The 0–0 Franck–Condon factor for ⁷⁵As¹H⁻ → ⁷⁵As¹H

In the photodetachment of ⁷⁵As¹H⁻, each electronic state has a vibrational Hamiltonian H = −B d²/dρ² + V on ρ = r/rₑ > 0, where r is the bond length and z = 1 − 1/ρ. In cm⁻¹, for the reduced mass 0.99445 u, without rotation or electron spin:

⁷⁵As¹H⁻ (²Π): rₑ = 1.553 Å, B = 7.029, V = 145800z² − 76000z³ − 130000z⁴ − 75000z⁵ + 690000z⁶, fitted to CCSD(T)/def2-TZVPPD energies from 1.26 to 2.16 Å.
⁷⁵As¹H (³Σ⁻): rₑ = 1.535 Å, B = 7.194, V = 162200z² − 63000z³ − 165000z⁴ − 157000z⁵ + 770000z⁶, fitted to CCSD(T)/def2-TZVPP energies from 1.22 to 2.18 Å.

Outside those ranges each V is only made to keep a single well. These rounded numbers define the problem. Use energy bounds to enclose q, the squared overlap in r of the two exact ground states. All claims are about this model, not about experiment.

Bounds, including any figure marked "at least", are rounded outwards (lower ones down, upper ones up), with Eckart's ε − L and α rounded up, and β − L down. Percentages, ratios and ⟨V⟩ (as ε less the kinetic energy) come from the printed numbers, but ε − L for several functions does not.

If a trial state has energy ε, and L ≤ E₀ and ε < β ≤ E₁, then Eckart's inequality limits its angle α from the ground state: sin²α ≤ (ε − L)/(β − L), in radians. A better L is Temple's, ε − σ²/(β − ε), where σ² is the energy variance. Kratzer's potential D(z − η)² supplies a first L, and β, through its levels D(1 − η)²(1 − g/n²), with g = D/B and n = v + ½ + √(g + ¼).

For ⁷⁵As¹H⁻, V ≥ 106800(z − 0.0003)² − 0.1 (g = 15194) gives L = 862, and V ≥ 107000(z − 0.001)² − 1 gives β = 2550. The state ρ^143.4 exp(−142ρ) has kinetic energy 7.029·142²/285.8 = 495.916 and ⟨V⟩ ≈ 505.724, so ε ≤ 1001.640. Then sin²α ≤ 140/1688, and α ≤ 0.293. Its energy variance is 1532, so Temple's bound is L = 1000.650, which gives sin²α ≤ 0.990/1549 and α ≤ 0.0253. On a grid, uncertified, α = 0.0068.

For ⁷⁵As¹H, V ≥ 117400z² (g = 16319) gives L = 915, and V ≥ 117000z² gives β = 2706. The state ρ^149.3 exp(−148ρ) has kinetic energy 7.194·148²/297.6 = 529.494 and ⟨V⟩ ≈ 540.055, so ε ≤ 1069.549. Then sin²α ≤ 155/1791, and α ≤ 0.299. Its energy variance is 1004, so Temple's bound is L = 1068.934, which gives sin²α ≤ 0.615/1637 and α ≤ 0.0194. On a grid, uncertified, α = 0.0052.

In r the trial states decay as exp(−91.43593r) and exp(−96.41694r), and peak at 1.5683 and 1.5485 Å. With I(n, k) = Γ(n)/kⁿ their overlap is

I(293.7, 187.85287)/√(I(287.8, 182.87186)·I(299.6, 192.83388)) ≈ 0.99385 ≈ cos 0.11097.

Angles between states obey the triangle inequality, so with Temple's bounds the exact states are 0.11097 ± 0.0447 apart, and 0.975 ≤ q ≤ 0.996. The table's later rows mix in neighbouring powers of ρ, equally on both sides, and θ is the angle between the two trial states.

functions | L from | ε − L of ⁷⁵As¹H⁻ | α of ⁷⁵As¹H⁻ | ε − L of ⁷⁵As¹H | α of ⁷⁵As¹H | θ | q | width/0.987864 | time
1 | Kratzer | 140 | 0.293 | 155 | 0.299 | 0.1110 | [0.58, 1.00] | 43% | –
1 | Temple | 0.990 | 0.0253 | 0.615 | 0.0194 | 0.11097 | [0.975, 0.996] | 2.1% | 5 ms
3 | Temple | 0.984 | 0.0253 | 0.602 | 0.0192 | 0.11087 | [0.976, 0.996] | 2.0% | 8 ms
5 | Temple | 0.000884 | 0.000756 | 0.00198 | 0.00111 | 0.110454 | [0.98743, 0.98826] | 0.084% | 10 ms
7 | Temple | 0.000176 | 0.000338 | 0.000132 | 0.000285 | 0.1104519 | [0.98771, 0.98799] | 0.028% | 20 ms
9 | Temple | 1.66×10⁻⁶ | 3.28×10⁻⁵ | 1.28×10⁻⁶ | 2.80×10⁻⁵ | 0.11045185 | [0.987836, 0.987864] | 0.0028% | 30 ms

Three functions gain almost nothing over one. From 1 to 9 functions the sum of Temple's two gaps shrinks 550000-fold, but that of the angles, which go as their square roots, only 740-fold. In the last row ⁷⁵As¹H⁻ contributes 54% of the total. Harmonic states exp(−a(r − rₑ)²/2), with a₁ = 59.7158 and a₂ = 63.7270 Å⁻² and centres 0.018 Å apart, would give q = [2√(a₁a₂)/(a₁ + a₂)]·exp(−0.018²a₁a₂/(a₁ + a₂)) ≈ 0.98954, too high by at least 0.0016. Since q > ½, no other level of ⁷⁵As¹H can take a larger share than v = 0. The nine functions put the zero-point energies in [1001.3808, 1001.3809] and [1069.3878, 1069.3879], so it changes by an amount in [68.00690, 68.00710] cm⁻¹.

Gaps and ratios use the printed bounds unless stated. Intermediate decimals and uncertified values are each rounded from full precision.